Lower bounds from spin-reflection positivity for a Möbius ladder with 8 rungs in the attractive Hubbard model

The 16 sites have one orbital each, and the 24 bonds are 1–2–…–16, 1–9, 1–16, 2–10, 3–11, 4–12, 5–13, 6–14, 7–15 and 8–16. The Hamiltonian is H = −t Σ hᵢⱼ + U Σ nᵢ↑nᵢ↓, where hᵢⱼ = Σσ (c†ᵢσ cⱼσ + h.c.) hops along a bond. Here t = 1 and U = −3, so energies are in units of t.

E(N) is the lowest energy of this finite lattice model with N electrons. We certify E(4) and its even neighbours.

Bounds are rounded outwards (lower ones down, upper ones up), unless marked ≈. Differences and percentages come from the printed numbers, and errors marked < are rounded up.

Every multiplet of 4 electrons has a state with two of each spin. Its amplitudes form a 120×120 matrix W, indexed by the up and down occupations a and b. H acts as L(W) = TW + WT + D∘W, where T is the one-body operator for two spinless fermions, ∘ multiplies entries and D(a, b) = −3a·b. So D is minus a Gram matrix.

Replacing a Hermitian W by |W| can't raise that term and changes no other, so some lowest state has W₀ ⪰ 0 (Lieb). If W ≻ 0 and L(W) ⪰ eW, then E(4) tr(W₀W) = tr(W₀L(W)) ≥ e tr(W₀W). This matrix form of Barta's bound needs only 120×120 factorizations for 14,400 amplitudes. The one-electron levels are −3, −2.414 (twice), −1 (twice), −0.848 (twice), 0.235 (twice), 0.414 (twice), 1, 1.765 (twice) and 2.848 (twice). W = 1 has L(W) = 2T − 6, so the lowest two give e ≈ 2×(−5.414) − 6 = −16.828. The best determinant found gives −11.70659 and a converged Lanczos vector −12.43887. Errors below are measured from the latter, as shares of the correlation energy between the two, 0.73228.

The matrix exp(−βT) is a number-projected BCS state, and multiplying its entries by exp(−gD), a Gutzwiller factor, keeps it positive. With tr W² = 1 and δ = 10⁻⁷ added to the diagonal, the largest e and the Rayleigh quotient bracket E(4) (a dash is below −100):

β | g = 0 | g = 0.05 | g = 0.1 | g = 0.2 | g = 0.3
0.3 | [−13.9, −10.6] | [−14.1, −10.2] | [−14.4, −9.8] | [−14.8, −9.1] | [−15.2, −8.4]
0.5 | [−25, −11.67] | [−13.27, −11.50] | [−13.5, −11.2] | [−14.0, −10.4] | [−14.4, −9.6]
0.7 | [−75, −12.03] | [−18.6, −12.03] | [−12.99, −11.91] | [−13.41, −11.3] | [−13.9, −10.4]
1.5 | [–, −12.00] | [−34, −12.21] | [−18.3, −12.350] | [−12.84, −12.29] | [−13.05, −11.79]
3 | [–, −11.83] | [−44, −12.05] | [−26, −12.22] | [−18.2, −12.31] | [−17.5, −11.99]
10 | [–, −11.76] | [–, −11.98] | [–, −12.15] | [–, −12.27] | [–, −12.00]

The best lower bound here, at β = 1.5 and g = 0.2, errs by 55%, and the best upper bound, at β = 1.5 and g = 0.1, by 12%. The latter state's own lower bound is worse than that of W = 1. Lanczos vectors grown from W = 1 needn't be positive, so δ is tuned for their lower bounds.

steps | least eigenvalue of W | δ | E(4) ≥ | error | E(4) ≤ | error
4 | −0.03 | 0.1 | −13.69 | 171% | −11.715 | 99%
8 | −9×10⁻⁴ | 0.03 | −13.05 | 83% | −12.409 | 4.1%
12 | 2×10⁻⁴ | 0.003 | −12.78 | 47% | −12.43846 | 0.056%
16 | 6×10⁻⁴ | 3×10⁻⁴ | −12.459 | 2.7% | −12.43887 | <0.002%

After 43 Lanczos steps, W's eigenvalues begin 0.638, 0.638, 0.191, 0.129 and 0.129. With δ = 10⁻⁷ it proves −12.43888 ≤ E(4) ≤ −12.43887, in 0.03 s. Other sectors go the same way.

N | size of W | free electrons | E(N) ≥ | E(N) ≤ | E(N) − E(N − 2)
2 | 16 | −6.000 | −6.4567 | −6.4566 | –
4 | 120 | −10.828 | −12.4389 | −12.4388 | [−5.9823, −5.9821]
6 | 560 | −15.656 | −18.2335 | −18.2334 | [−5.7947, −5.7945]

So at N = 4 the next pair costs 0.1874 to 0.1878 more than the last, against 0.000 for free electrons.